Testing seven moments of three qubits

X, Y, Z are Pauli matrices. Does any state have these means?
  (a) ⟨Z₂⟩ = 0.2, ⟨X₁X₂⟩ = 0.6, ⟨X₁X₃⟩ = 0.2, ⟨X₂X₃⟩ = 0.2, ⟨Z₁X₂⟩ = 0.8, ⟨Z₁X₃⟩ = 0.4, ⟨X₁Z₂X₃⟩ = 0.2
  (b) ⟨Z₂⟩ = 0.4, ⟨X₁X₂⟩ = 0.2, ⟨X₁X₃⟩ = 0.2, ⟨X₂X₃⟩ = 0.2, ⟨Z₁X₂⟩ = 0.4, ⟨Z₁X₃⟩ = 0.4, ⟨X₁Z₂X₃⟩ = 0.4
  (c) ⟨Z₂⟩ = 0.4, ⟨X₁X₂⟩ = 0.5, ⟨X₁X₃⟩ = 0.2, ⟨X₂X₃⟩ = 0.8, ⟨Z₁X₂⟩ = −0.9, ⟨Z₁X₃⟩ = −0.8, ⟨X₁Z₂X₃⟩ = 0.2
  (d) ⟨Z₂⟩ = 0.4, ⟨X₁X₂⟩ = 0.4, ⟨X₁X₃⟩ = −0.6, ⟨X₂X₃⟩ = −0.6, ⟨Z₁X₂⟩ = 0.3, ⟨Z₁X₃⟩ = 0.6, ⟨X₁Z₂X₃⟩ = 0

(a) For A = x₁ + x₂·iY₁ + x₃·Z₁X₂ + x₄·iY₁Z₂ + x₅·Z₁X₃ with real x, every state has ⟨A†A⟩ = xᵀMx ≥ 0. Here Mᵢⱼ is the real part of ⟨Oᵢ†Oⱼ⟩, for the operators O in A:
  M₁₁ = 1; M₁₂ = 0; M₁₃ = ⟨Z₁X₂⟩; M₁₄ = 0; M₁₅ = ⟨Z₁X₃⟩
  M₂₂ = 1; M₂₃ = ⟨X₁X₂⟩; M₂₄ = ⟨Z₂⟩; M₂₅ = ⟨X₁X₃⟩
  M₃₃ = 1; M₃₄ = 0; M₃₅ = ⟨X₂X₃⟩
  M₄₄ = 1; M₄₅ = ⟨X₁Z₂X₃⟩
  M₅₅ = 1
With the given numbers, M = [[1, 0, 0.8, 0, 0.4], [0, 1, 0.6, 0.2, 0.2], [0.8, 0.6, 1, 0, 0.2], [0, 0.2, 0, 1, 0.2], [0.4, 0.2, 0.2, 0.2, 1]]. No principal 2 × 2 minor is negative. Completing squares,
  5xᵀMx = (1/5)(5x₁ + 4x₃ + 2x₅)² + (1/5)(5x₂ + 3x₃ − x₅)² + (1/4)(2x₂ + x₄ + 4x₅)² + (1/76)(2x₂ + 19x₄)² − (20/19)x₂².

The squared forms are independent, so a negative coefficient makes xᵀMx negative for some x, and no state has these means. For example, A = 3 + 2iY₁ − 3Z₁X₂ − Z₁X₃ demands 23 − 18⟨Z₁X₂⟩ − 6⟨Z₁X₃⟩ − 12⟨X₁X₂⟩ − 4⟨X₁X₃⟩ + 6⟨X₂X₃⟩ ≥ 0, but 23 − 18·0.8 − 6·0.4 − 12·0.6 − 4·0.2 + 6·0.2 = −0.6.

(b) With the given numbers, M = [[1, 0, 0.4, 0, 0.4], [0, 1, 0.2, 0.4, 0.2], [0.4, 0.2, 1, 0, 0.2], [0, 0.4, 0, 1, 0.4], [0.4, 0.2, 0.2, 0.4, 1]]. Completing squares,
  5xᵀMx = (1/5)(5x₁ + 2x₃ + 2x₅)² + (1/5)(2x₂ + 5x₄ + 2x₅)² + (1/85)(x₂ + x₃ + 17x₅)² + (4/7565)(89x₂ + 21x₃)² + (352/89)x₃².

No square has a negative coefficient, which proves nothing by itself. But the means are those of |↑↑↑⟩ + |↑↓↓⟩ − 2|↓↑↑⟩ + 3|↓↑↓⟩ − |↓↓↑⟩ − 2|↓↓↓⟩ (with Z = 1 on ↑), of squared norm 20.

(c) With the given numbers, M = [[1, 0, −0.9, 0, −0.8], [0, 1, 0.5, 0.4, 0.2], [−0.9, 0.5, 1, 0, 0.8], [0, 0.4, 0, 1, 0.2], [−0.8, 0.2, 0.8, 0.2, 1]]. Completing squares,
  10xᵀMx = (2/5)(2x₂ + 5x₄ + x₅)² + (1/10)(10x₁ − 9x₃ − 8x₅)² + (1/20)(3x₂ + 2x₃ + 8x₅)² + (1/170)(47x₂ + 17x₃)² − (343/68)x₂².

No state has these means: A = 2 − iY₁ + 2Z₁X₂ demands 9 + 8⟨Z₁X₂⟩ − 4⟨X₁X₂⟩ ≥ 0, but 9 + 8·(−0.9) − 4·0.5 = −0.2.

(d) With the given numbers, M = [[1, 0, 0.3, 0, 0.6], [0, 1, 0.4, 0.4, −0.6], [0.3, 0.4, 1, 0, −0.6], [0, 0.4, 0, 1, 0], [0.6, −0.6, −0.6, 0, 1]]. Completing squares,
  10xᵀMx = (2/5)(2x₂ + 5x₄)² + (1/10)(10x₁ + 3x₃ + 6x₅)² + (2/105)(21x₂ + 10x₃ − 15x₅)² + (1/2590)(−173x₃ + 74x₅)² − (484/111)x₃².

No state has these means: A = 2 − iY₁ − 2Z₁X₂ − 3Z₁X₃ demands 18 − 8⟨Z₁X₂⟩ − 12⟨Z₁X₃⟩ + 4⟨X₁X₂⟩ + 6⟨X₁X₃⟩ + 12⟨X₂X₃⟩ ≥ 0, but 18 − 8·0.3 − 12·0.6 + 4·0.4 + 6·(−0.6) + 12·(−0.6) = −0.8.